Size consistency of a 2-RDM bound: one N=N bond of cis-difluorodiazene with its F1–N2–N3–F4 dihedral at 20°, far from a copy

A. cis-difluorodiazene (F₂N₂, SMILES F/N=N\F, with its heavy atoms numbered from the left), turned about its N2–N3 bond so that the dihedral F1–N2–N3–F4 is 20° (from 0°). Bond lengths in Å: N2–N3 1.16. We keep 4 electrons in 4 atom-centred combinations of RHF/cc-pVDZ orbitals, and freeze the other 28. They are 1 = sp(N2→N3), 2 = sp(N3→N2), 3 = p(N2), 4 = p(N3).

B is a copy of A, with orbitals 5, 6, 7 and 8.

H = Σ h_pq E_pq + ½ Σ (pq|rs)(E_pq E_rs − δ_qr E_ps), where E_pq = a_p†a_q + b_p†b_q, and a and b annihilate up and down electrons. Our bounds are for this finite model, defined by these rounded integrals, with h_pq = h_qp, (pq|rs) = (qp|rs) = (rs|pq) and all others zero. All energies are in millihartree.
h11 = −2656, h22 = −2656, h33 = −2221, h44 = −2221, h55 = −2656, h66 = −2656, h77 = −2221, h88 = −2221, h12 = −891, h13 = −11, h14 = −3, h23 = 3, h24 = 11, h34 = −216, h56 = −891, h57 = −11, h58 = −3, h67 = 3, h68 = 11, h78 = −216
(11|11) = 1010, (11|22) = 654, (11|33) = 754, (11|44) = 487, (22|22) = 1010, (22|33) = 487, (22|44) = 754, (33|33) = 745, (33|44) = 399, (44|44) = 745, (55|55) = 1010, (55|66) = 654, (55|77) = 754, (55|88) = 487, (66|66) = 1010, (66|77) = 487, (66|88) = 754, (77|77) = 745, (77|88) = 399, (88|88) = 745
(12|12) = 21, (13|13) = 92, (14|14) = 5, (23|23) = 5, (24|24) = 92, (34|34) = 7, (56|56) = 21, (57|57) = 92, (58|58) = 5, (67|67) = 5, (68|68) = 92, (78|78) = 7
(11|12) = 39, (11|13) = 1, (11|14) = 3, (11|34) = 9, (22|12) = 39, (22|23) = −3, (22|24) = −1, (22|34) = 9, (33|12) = 9, (33|13) = 4, (33|14) = 2, (33|23) = 1, (33|24) = 1, (33|34) = −3, (44|12) = 9, (44|13) = −1, (44|14) = −1, (44|23) = −2, (44|24) = −4, (44|34) = −3, (55|56) = 39, (55|57) = 1, (55|58) = 3, (55|78) = 9, (66|56) = 39, (66|67) = −3, (66|68) = −1, (66|78) = 9, (77|56) = 9, (77|57) = 4, (77|58) = 2, (77|67) = 1, (77|68) = 1, (77|78) = −3, (88|56) = 9, (88|57) = −1, (88|58) = −1, (88|67) = −2, (88|68) = −4, (88|78) = −3
(12|34) = 8, (13|14) = 12, (13|23) = 8, (13|24) = 28, (14|23) = 4, (14|24) = 8, (23|24) = 12, (56|78) = 8, (57|58) = 12, (57|67) = 8, (57|68) = 28, (58|67) = 4, (58|68) = 8, (67|68) = 12

A and B are so far apart that they don't interact, but we treat them as one system, with one electron added, so N = 9. Does the error of a lower bound add over the two, and how cheaply can we bound the energy E of the lowest doublet to within 0.7, using no density matrix that covers a whole molecule? The variational 2-RDM (two-electron reduced density matrix) lower bound, or bootstrap, is a semidefinite program. Its unknowns are the one- and two-body moments (expectation values), and it minimizes ⟨H⟩ under conditions that the true state meets. The moments that it finds, the minimizer, need not be those of any state. They can be taken real, and averaged over spin rotations, the changes of orbitals' signs that leave H unchanged and a common phase of A's orbitals. For an open shell, averaging over rotations makes the program smaller but the bound weaker. We start with the sum rules ⟨N⟩ = 9, ⟨E_pq N⟩ = 9⟨E_pq⟩ and ⟨S²⟩ = ¾, and with ⟨O†O⟩ ≥ 0 for every O that removes two electrons (the P condition), adds two (Q) or moves one (G). At each step we try further conditions, going on to larger ones, up to a limit, if none gains much. We shortlist them by their results, and from that list keep the cheapest that meets the target, or else the cheapest that gains at least half as much as the best.

For orbital 1, say, α1 = a1†a1, β1 = b1†b1, α1′ = 1 − α1, n1 = E11, q1 = n1 − 1, S1 is its spin, and s1 projects on single occupation. A configuration lists the number of electrons in each orbital. The upper bound comes from a trial state, here an equal mixture of the two degenerate lowest doublet eigenvectors, at −16028.35. Its main configurations, with their weights rounded down, are 11211111 5.0%, 11121111 5.0%, 11111121 5.0%, 11111112 5.0%, 02211111 2.5%, 20121111 2.5%. Numbers are computed in floating point unless they are called proved. Proved bounds are rounded outwards. Unproved energies and gains can be off by 1 in their last digit, as we round them so that they add up. Working uses the printed numbers, an expectation value given without working uses the unrounded moments, and a 0 may be a small number rounded.

The best way to share the electrons is A with 4 electrons and spin 0, at −8107.717, and B with 5 electrons and spin ½, at −7920.637, or the reverse. On each alone, P, Q and G leave gaps of 1.17 and 1.17, which add up to 2.34. H has no terms that link A and B, so equally good minimizers can differ in the moments that do, and a difference or violation there may cost no energy.

Step 1. P, Q and G give −16096.18, which leaves a gap of 67.83. We show a few of the moments, rounded, in units of 10⁻³. We mostly pick ones that differ a lot from the trial state's, or that a test below depends on.
moment | meaning | trial state | minimizer
s3 | p(N2) of A singly occupied | 584 | 639
s4 | p(N3) of A singly occupied | 584 | 639
s7 | p(N2) of B singly occupied | 584 | 639
s8 | p(N3) of B singly occupied | 584 | 639
q5q7 | excess electrons in sp(N2→N3) of B times excess electrons in p(N2) of B | −53 | −77
q6q8 | excess electrons in sp(N3→N2) of B times excess electrons in p(N3) of B | −53 | −77
E31² | a pair from sp(N2→N3) of A to p(N2) of A | −10 | −33
Against the trial state, the minimizer changes the terms of H that move no electrons by −152.1. Among the others, it saves most on moving a pair from sp(N2→N3) of A to p(N2) of A (−2.2), then a pair from sp(N3→N2) of A to p(N3) of A (−2.2), then a pair from sp(N2→N3) of B to p(N2) of B (−2.2).

From the trial state to the minimizer, A's mean number of electrons goes 4.5000 → 4.5000, its variance 0.2500 → 0.0669 and its squared spin 0.3750 → 0.4290. A's energy changes by −33.917, and B's by −33.917.

At each step we separately build a bound on each molecule's own energy, and may reserve a numbered test for one of them, even if other kinds of test promise more. To find the other numbered tests, we scan thousands of simple inequalities at the minimizer, and pick a few that it breaks, favouring short ones with a large estimated gain.

(1) An odd number of electrons in molecule B leaves a net spin. With Y = q5 + q6 + q7 + q8 − 1 and T = S5 + S6 + S7 + S8, Y + 2Tz is odd, so its square is at least 1, and averaging over rotations gives 3Y² + 4T² ≥ 3.
⟨Y²⟩ = ⟨5 − 2 q5 − 2 q6 − 2 q7 − 2 q8 − s5 − s6 − s7 − s8 + 2 q5q6 + 2 q5q7 + 2 q5q8 + 2 q6q7 + 2 q6q8 + 2 q7q8⟩ = 5000 − 2(6) − 2(6) − 2(244) − 2(244) − 556 − 556 − 639 − 639 + 2(−433) + 2(−77) + 2(53) + 2(53) + 2(−77) + 2(−164) = 320
⟨T²⟩ = ⟨¾ s5 + ¾ s6 + ¾ s7 + ¾ s8 + 2 S5·S6 + 2 S5·S7 + 2 S5·S8 + 2 S6·S7 + 2 S6·S8 + 2 S7·S8⟩ = ¾(556) + ¾(556) + ¾(639) + ¾(639) + 2(−417) + 2(25) + 2(−28) + 2(−28) + 2(25) + 2(−260) = 426.5
⟨3Y² + 4T² − 3⟩ = 3(320) + 4(426.5) − 3000 = −334, which is impossible. The trial state gives 0.

(2) X = q5 + q6 + q7 + q8, the electrons in molecule B less 4, takes integer values, so X² ≥ X.
⟨X⟩ = ⟨q5 + q6 + q7 + q8⟩ = 6 + 6 + 244 + 244 = 500
⟨X²⟩ = ⟨4 − s5 − s6 − s7 − s8 + 2 q5q6 + 2 q5q7 + 2 q5q8 + 2 q6q7 + 2 q6q8 + 2 q7q8⟩ = 4000 − 556 − 556 − 639 − 639 + 2(−433) + 2(−77) + 2(53) + 2(53) + 2(−77) + 2(−164) = 320
⟨½X(X − 1)⟩ = ½(320) − ½(500) = −90, which is impossible. The trial state gives 0.

(3) Let F be the part of H on molecule B.
Diagonalizing it for each number of electrons and spin that can occur there, and rounding down to eighths, shows that F is at least: (0, 0) 0, (1, ½) −3547.125, (2, 0) −6176.25, (2, 1) −5427.125, (3, ½) −7413.625, (3, 3/2) −6451.25, (4, 0) −8107.75, (4, 1) −7821.125, (4, 2) −6441, (5, ½) −7920.75, (5, 3/2) −6987.125, (6, 0) −7176.125, (6, 1) −6470.5, (7, ½) −5121.125, (8, 0) −2302.
With X = n5 + n6 + n7 + n8 − 5, it follows that F ≥ L = −7920.75 + 187 X. This is a subsystem constraint.
As plain numbers, the minimizer has ⟨F⟩ = −8048.09 and ⟨X⟩ = −0.5, so ⟨F − L⟩ = −8048.09 + 7920.75 − 187(−0.5) = −33.84, which is impossible. The trial state gives 0.07.

Erdahl's T1 condition is ⟨O†O + OO†⟩ ≥ 0 for any sum O of products of three annihilators. The three-body terms cancel. T2 is like T1, but for products of a creator followed by two annihilators. T2′ extends T2 by letting each of its two squares add its own single annihilators, on any of the same orbitals, to O. Braces limit O to some orbitals. Three sets in braces give the orbitals for each of O's three factors. Doublet or quartet limits O to that spin.
A condition's cost is its number of Lagrange multipliers: one for an equation or inequality, and r(r + 1)/2 for each spin block with r rows, which makes 6304 for P, Q and G. Its least eigenvalue is that of its matrix at the current minimizer, in the moments' units, with a row for each distinct product of operators. Its gain is the rise in the bound when we add it and solve again.
We usually include T1 or T2 on one whole molecule, drawn at random. To search for good orbitals for another condition, we estimate the gains of many choices, solve with up to three of the most promising, and list the best. Other candidates may just take the orbitals of a numbered test. In all we solve with 13 conditions, and list 9.
condition | cost | least eigenvalue | gain
(3) alone | 1 | – | 33.81
(1) alone | 1 | – | 7.25
(2) alone | 1 | – | 52.83
doublet T1 on {2,4}{3,4}{1,3,4} | 91 | −35 | 22.99
T2′ on {1,2}†{7,8}{7,8} | 139 | −15 | 3.62
T1 on {1,2,3,4} | 220 | −36 | 39.06
quartet T2 on {3,4,7,8}†{1,5,6}{2,5,6} | 300 | −8.0 | 4.07
quartet T2 on {3,4,5,6} | 300 | −8.0 | 2.17
quartet T1 on {1,2,3,4,5,6,8} | 630 | −10 | 7.28
We keep (2) alone, and the gap falls to 15.00.

Step 2. The unit is now 10⁻⁴.
moment | meaning | trial state | minimizer
q3q4 | excess electrons in p(N2) of A times excess electrons in p(N3) of A | −1657 | −1419
S1·S3 | spin correlation of sp(N2→N3) of A and p(N2) of A | 123 | 211
S5·S6 | spin correlation of sp(N2→N3) of B and sp(N3→N2) of B | −4090 | −4152
S6·S7 | spin correlation of sp(N3→N2) of B and p(N2) of B | −132 | −219
E31² | a pair from sp(N2→N3) of A to p(N2) of A | −98 | −239

A's mean number of electrons goes 4.5000 → 4.5000, its variance 0.2500 → 0.2500 and its squared spin 0.3750 → 0.3857. A's energy changes by −7.50, and B's by −7.50.

(4) This tests the amplitude for moving an electron from p(N2) of B to p(N3) of B with the T1 operators u = a5a6a7 and v = a5a6a8, writing (u,v) for ⟨u†v + vu†⟩.
(u,u) = ⟨α5α6α7 + α5′α6′α7′⟩ = ⟨¼ + ¼ q5q6 + ¼ q5q7 + ¼ q6q7 + ⅓ S5·S6 + ⅓ S5·S7 + ⅓ S6·S7⟩ = 2500 + ¼(−4458) + ¼(−580) + ¼(534) + ⅓(−4152) + ⅓(211) + ⅓(−219) ≈ −12.7, which is already impossible
(v,v) = ⟨α5α6α8 + α5′α6′α8′⟩ = ⟨¼ + ¼ q5q6 + ¼ q5q8 + ¼ q6q8 + ⅓ S5·S6 + ⅓ S5·S8 + ⅓ S6·S8⟩ = 2500 + ¼(−4458) + ¼(534) + ¼(−580) + ⅓(−4152) + ⅓(−219) + ⅓(211) ≈ −12.7, which is already impossible
(u,v) = ⟨−a8†a7 + a8†a7α5 + a8†a7α6⟩ = ⟨−⅙ E87 + ⅙ E87q5 + ⅙ E87q6 − ⅙ E57E85 − ⅙ E67E86⟩ = −⅙(7044) + ⅙(14) + ⅙(14) − ⅙(−3532) − ⅙(−3532) = 8
For O = u − v, (O,O) = −12.7 + (−12.7) − 2(8) ≈ −41, which is impossible. The trial state gives 2.8.

(5) An odd number of electrons in sp(N2→N3) of B, sp(N3→N2) of B and p(N2) of B leaves a net spin. With Y = q5 + q6 + q7 and T = S5 + S6 + S7, Y + 2Tz is odd, so 3Y² + 4T² ≥ 3.
⟨Y²⟩ = ⟨3 − s5 − s6 − s7 + 2 q5q6 + 2 q5q7 + 2 q6q7⟩ = 30000 − 5539 − 5539 − 5993 + 2(−4458) + 2(−580) + 2(534) = 3921
⟨T²⟩ = ⟨¾ s5 + ¾ s6 + ¾ s7 + 2 S5·S6 + 2 S5·S7 + 2 S6·S7⟩ = ¾(5539) + ¾(5539) + ¾(5993) + 2(−4152) + 2(211) + 2(−219) ≈ 4483
⟨3Y² + 4T² − 3⟩ = 3(3921) + 4(4483) − 30000 = −305, which is impossible. The trial state gives 17.

(6) Let F be the part of H on molecule A.
Diagonalizing it for each number of electrons and spin that can occur there shows that F is at least: (0, 0) 0, (1, ½) −3547.125, (2, 0) −6176.25, (2, 1) −5427.125, (3, ½) −7413.625, (3, 3/2) −6451.25, (4, 0) −8107.75, (4, 1) −7821.125, (4, 2) −6441, (5, ½) −7920.75, (5, 3/2) −6987.125, (6, 0) −7176.125, (6, 1) −6470.5, (7, ½) −5121.125, (8, 0) −2302.
With X = n1 + n2 + n3 + n4 − 5 and T = S1 + S2 + S3 + S4, it follows that F ≥ L = −8028 + 413 X + 333 X² + 143 T².
As plain numbers, the minimizer has ⟨F⟩ = −8021.68, ⟨X⟩ = −0.5, ⟨X²⟩ = 0.5 and ⟨T²⟩ = 0.3857, so ⟨F − L⟩ = −8021.68 + 8028 − 413(−0.5) − 333(0.5) − 143(0.3857) ≈ −8.84, which is impossible. The trial state gives 0.2.

We can ask that a few orbitals have a positive reduced density matrix, with only the electron numbers and spins that the other orbitals can complete. Its higher moments are new unknowns, shared with any other condition on those orbitals. A density matrix has a row for each allowed state. Higher moments are chosen to make the least eigenvalue as large as possible, even where kept conditions share them.
We solve with 15 conditions, and list 10.
condition | cost | least eigenvalue | gain
(6) alone | 1 | – | 2.58
(4) with any coefficients | 3 | −20 | 0.83
(5) for every choice of orbitals | 56 | – | 1.31
density matrix of {5,6,7} | 105 | −2.4 | 2.41
quartet T1 on {1,2,5,6,7,8} | 210 | −20 | 0.84
doublet T1 on {5,6,7,8} | 210 | −49 | 4.13
T1 on {1,2,3,4} | 220 | −49 | 4.86
T2 on {1,2,4} | 423 | −20 | 1.18
quartet T2 on {1,2,3,6,7,8}†{5,7,8}{6,7,8} | 666 | −28 | 2.45
quartet T2 on {3,5,6,7,8} | 1275 | −28 | 2.77
We keep (6) alone, and the gap falls to 12.42.

Step 3. The unit is now 10⁻³.
moment | meaning | trial state | minimizer
q7q8 | excess electrons in p(N2) of B times excess electrons in p(N3) of B | −166 | −117
S1·S2 | spin correlation of sp(N2→N3) of A and sp(N3→N2) of A | −409 | −421
S3·S4 | spin correlation of p(N2) of A and p(N3) of A | −250 | −307
S7·S8 | spin correlation of p(N2) of B and p(N3) of B | −250 | −218
E43 | an electron from p(N2) of A to p(N3) of A | 713 | 738

A's mean number of electrons goes 4.5000 → 4.4272, its variance 0.2500 → 0.2447 and its squared spin 0.3750 → 0.2880. A's energy changes by −18.47, and B's by +6.05.

(7) An odd number of electrons in molecule A leaves a net spin. With Y = q1 + q2 + q3 + q4 − 1 and T = S1 + S2 + S3 + S4, Y + 2Tz is odd, so 3Y² + 4T² ≥ 3.
⟨Y²⟩ = ⟨5 − 2 q1 − 2 q2 − 2 q3 − 2 q4 − s1 − s2 − s3 − s4 + 2 q1q2 + 2 q1q3 + 2 q1q4 + 2 q2q3 + 2 q2q4 + 2 q3q4⟩ = 573
⟨T²⟩ = ⟨¾ s1 + ¾ s2 + ¾ s3 + ¾ s4 + 2 S1·S2 + 2 S1·S3 + 2 S1·S4 + 2 S2·S3 + 2 S2·S4 + 2 S3·S4⟩ = 288
⟨3Y² + 4T² − 3⟩ = 3(573) + 4(288) − 3000 = −129, which is impossible. The trial state gives 0.

(8) Let F be the part of H on molecule B.
Diagonalizing it for each number of electrons and spin that can occur there shows that F is at least: (0, 0) 0, (1, ½) −3547.125, (2, 0) −6176.25, (2, 1) −5427.125, (3, ½) −7413.625, (3, 3/2) −6451.25, (4, 0) −8107.75, (4, 1) −7821.125, (4, 2) −6441, (5, ½) −7920.75, (5, 3/2) −6987.125, (6, 0) −7176.125, (6, 1) −6470.5, (7, ½) −5121.125, (8, 0) −2302.
With X = n5 + n6 + n7 + n8 − 5 and T = S5 + S6 + S7 + S8, it follows that F ≥ L = −8028 + 413 X + 333 X² + 143 T².
As plain numbers, the minimizer has ⟨F⟩ = −8008.13, ⟨X⟩ = −0.4272, ⟨X²⟩ = 0.4272 and ⟨T²⟩ = 0.4427, so ⟨F − L⟩ = −8008.13 + 8028 − 413(−0.4272) − 333(0.4272) − 143(0.4427) ≈ −9.26, which is impossible. The trial state gives 0.2.

We solve with 14 conditions, and list 9.
condition | cost | least eigenvalue | gain
(8) alone | 1 | – | 2.83
(7) alone | 1 | – | 4.62
T1 on {5,6,7,8} | 220 | −4.9 | 4.92
T1 on {1,2,3,4} | 220 | −7.0 | 3.28
quartet T2 on {5,6,7,8} | 300 | −2.7 | 2.81
T2′ on {6,7,8}†{5}{6,7,8} | 396 | −2.9 | 2.35
T2 on {5,7,8} | 423 | −3.2 | 0.71
quartet T1 on {1,2,3,4,5,6,8} | 630 | −5.6 | 3.22
quartet T2 on {3,6,7,8}†{1,6,7,8}{5,6,7,8} | 820 | −2.5 | 2.45
We keep (7) alone, and the gap falls to 7.80.

Step 4. The unit is now 10⁻⁴.
moment | meaning | trial state | minimizer
S3·S4 | spin correlation of p(N2) of A and p(N3) of A | −2497 | −3129
S5·S6 | spin correlation of sp(N2→N3) of B and sp(N3→N2) of B | −4090 | −4148
S6·S8 | spin correlation of sp(N3→N2) of B and p(N3) of B | 123 | 203
S7·S8 | spin correlation of p(N2) of B and p(N3) of B | −2497 | −2058
E43 | an electron from p(N2) of A to p(N3) of A | 7132 | 7354
Against the trial state, the minimizer changes the terms of H that move no electrons by −38.3. Among the others, it saves most on moving an electron from p(N2) of A to p(N3) of A (−9.3).

A's mean number of electrons goes 4.5000 → 4.4034, its variance 0.2500 → 0.2407 and its squared spin 0.3750 → 0.3025. A's energy changes by −18.293, and B's by +10.496.

(9) This tests the spins and occupations of sp(N2→N3) of B, sp(N3→N2) of B and p(N3) of B with the T1 operators u = a5a6b8 and v = b5a6a8.
(u,u) = ⟨α5α6β8 + α5′α6′β8′⟩ = ⟨¼ + ¼ q5q6 + ¼ q5q8 + ¼ q6q8 + ⅓ S5·S6 − ⅓ S5·S8 − ⅓ S6·S8⟩ = 2500 + ¼(−4464) + ¼(525) + ¼(−580) + ⅓(−4148) − ⅓(−206) − ⅓(203) ≈ −11.4, which is already impossible
(v,v) = ⟨β5α6α8 + β5′α6′α8′⟩ = ⟨¼ + ¼ q5q6 + ¼ q5q8 + ¼ q6q8 − ⅓ S5·S6 − ⅓ S5·S8 + ⅓ S6·S8⟩ = 2500 + ¼(−4464) + ¼(525) + ¼(−580) − ⅓(−4148) − ⅓(−206) + ⅓(203) ≈ 2889
(u,v) = ⟨−a5†b8†b5a8⟩ = ⟨⅔ S5·S8⟩ = ⅔(−206) ≈ −137
For O = 19u + v, (O,O) = 361(−11.4) + 2889 + 38(−137) ≈ −6432, which is impossible. The trial state gives 1788. Mixing in 6432/8220 ≈ 78% of the trial state would repair it, so alone it can close at most that much of the gap.

We solve with 12 conditions, and list 8.
condition | cost | least eigenvalue | gain
(9) alone | 1 | – | 0.33
T1 on {5}{6}{8} | 4 | −20 | 0.66
quartet T1 on {1,2,5,6,7,8} | 210 | −22 | 0.86
doublet T1 on {5,6,7,8} | 210 | −49 | 4.20
T1 on {5,6,7,8} | 220 | −49 | 4.93
quartet T2 on {3,6,7,8}†{5,7,8}{6,7,8} | 300 | −25 | 2.43
T2 on {5,7,8} | 423 | −33 | 0.73
quartet T2 on {3,5,6,7,8} | 1275 | −28 | 2.83
We keep doublet T1 on {5,6,7,8}, and the gap falls to 3.60.

Step 5.
moment | meaning | trial state | minimizer
q6q8 | excess electrons in sp(N3→N2) of B times excess electrons in p(N3) of B | −532 | −566
S3·S4 | spin correlation of p(N2) of A and p(N3) of A | −2497 | −3262
S5·S6 | spin correlation of sp(N2→N3) of B and sp(N3→N2) of B | −4090 | −4125
S7·S8 | spin correlation of p(N2) of B and p(N3) of B | −2497 | −1925
E43 | an electron from p(N2) of A to p(N3) of A | 7132 | 7436

A's mean number of electrons goes 4.5000 → 4.3792, its variance 0.2500 → 0.2354 and its squared spin 0.3750 → 0.2844. A's energy changes by −22.82, and B's by +19.22.

(10) This tests a diagonal element of T1 on sp(N2→N3) of B, sp(N3→N2) of B and p(N3) of B, with u = a5a6a8.
(u,u) = ⟨α5α6α8 + α5′α6′α8′⟩ = ⟨¼ + ¼ q5q6 + ¼ q5q8 + ¼ q6q8 + ⅓ S5·S6 + ⅓ S5·S8 + ⅓ S6·S8⟩ = 2500 + ¼(−4492) + ¼(538) + ¼(−566) + ⅓(−4125) + ⅓(−136) + ⅓(117) ≈ −11.3, which is impossible. The trial state gives 0.7.

We solve with 12 conditions, and list 8.
condition | cost | least eigenvalue | gain
T1 on {5}{6}{8} | 4 | −11 | 0.40
density matrix of {5,6,8} | 105 | −0.71 | 0.59
doublet T1 on {1,2,3,4} | 210 | −46 | 0.00
T1 on {5,6,7,8} | 220 | −29 | 0.73
quartet T2 on {5,6,7,8} | 300 | −21 | 1.79
T2 on {5,6,8} | 423 | −7.4 | 0.41
quartet T1 on {1,2,4,5,6,7,8} | 630 | −29 | 0.73
T1 on {1,5,6,7,8} | 875 | −29 | 0.73
We keep quartet T2 on {5,6,7,8}, and the gap falls to 1.81.

Step 6.
moment | meaning | trial state | minimizer
q4 | excess electrons in p(N3) of A | 2498 | 2030
S3·S4 | spin correlation of p(N2) of A and p(N3) of A | −2497 | −3125
S7·S8 | spin correlation of p(N2) of B and p(N3) of B | −2497 | −2055
E43 | an electron from p(N2) of A to p(N3) of A | 7132 | 7309
E31² | a pair from sp(N2→N3) of A to p(N2) of A | −98 | −209

A's mean number of electrons goes 4.5000 → 4.4071, its variance 0.2500 → 0.2414 and its squared spin 0.3750 → 0.3054. A's energy changes by −17.59, and B's by +15.78.

We solve with 15 conditions, and list 8.
condition | cost | least eigenvalue | gain
T1 on {5,6,7,8} | 220 | −2.2 | 0.05
T2 on {1,2,4} | 423 | −17 | 0.00
quartet T1 on {1,2,4,5,6,7,8} | 630 | −16 | 0.05
density matrix of {2,6,7,8} | 944 | −0.58 | 1.13
T2′ on {2,3,4}†{3,4}{1,2,3,4} | 1110 | −63 | 0.00
quartet T2 on {1,2,3,4,7} | 1275 | −30 | 0.00
T1 on {1,2,3,4,7,8} | 2695 | −47 | 0.00
T2′ on {1,2,3,4} | 2928 | −91 | 0.00
The last addition has cut the gain of T1 on {5,6,7,8} from 0.73 to 0.05. We keep the density matrix of {2,6,7,8}, and the gap falls to 0.68.

In place of our additions, the density matrices of {1,2,3,4} and {5,6,7,8} would treat each molecule exactly, cost 1888 and leave 0.00. Since H conserves A's number of electrons, we could also fix it with further sum rules, and take the least of the bounds for all possible numbers. For those nearest the trial state's, P, Q and G alone then give −14590.87 for 3, −16031.22 for 4, −16031.22 for 5 and −14590.87 for 6.

Our six additions cost 1457, and meet the target. Leaving out each addition in turn would lose 28.96, 7.38, 4.65, 1.80, 1.01 and 1.13. For comparison, P, Q and G would leave 6.80 with all of T1 at a cost of 15792, or 53.62 with all of T2′ at a cost of 164856.

For the member of the multiplet with Sz = S, which S₊ annihilates, instead of the average over rotations, P, Q and G alone would cost 18200 and leave an energy gap of 41.31.

For the conditions that we kept, the Lagrange multipliers write H as a constant plus terms with nonnegative expectation values (a sum-of-squares certificate, too long to print). Rounding them and the trial state, checking in exact arithmetic and rounding the result outwards proves −16029.04 ≤ E ≤ −16028.35.
Evaluating the certificate in the trial state shows where the remaining gap is, rounded so as to add up: 0.08 in Q, 0.17 in G, 0.20 in (6), 0.11 in doublet T1 on {5,6,7,8}, 0.09 in quartet T2 on {5,6,7,8} and 0.03 in the density matrix of {2,6,7,8}. The other conditions have under 0.01 each.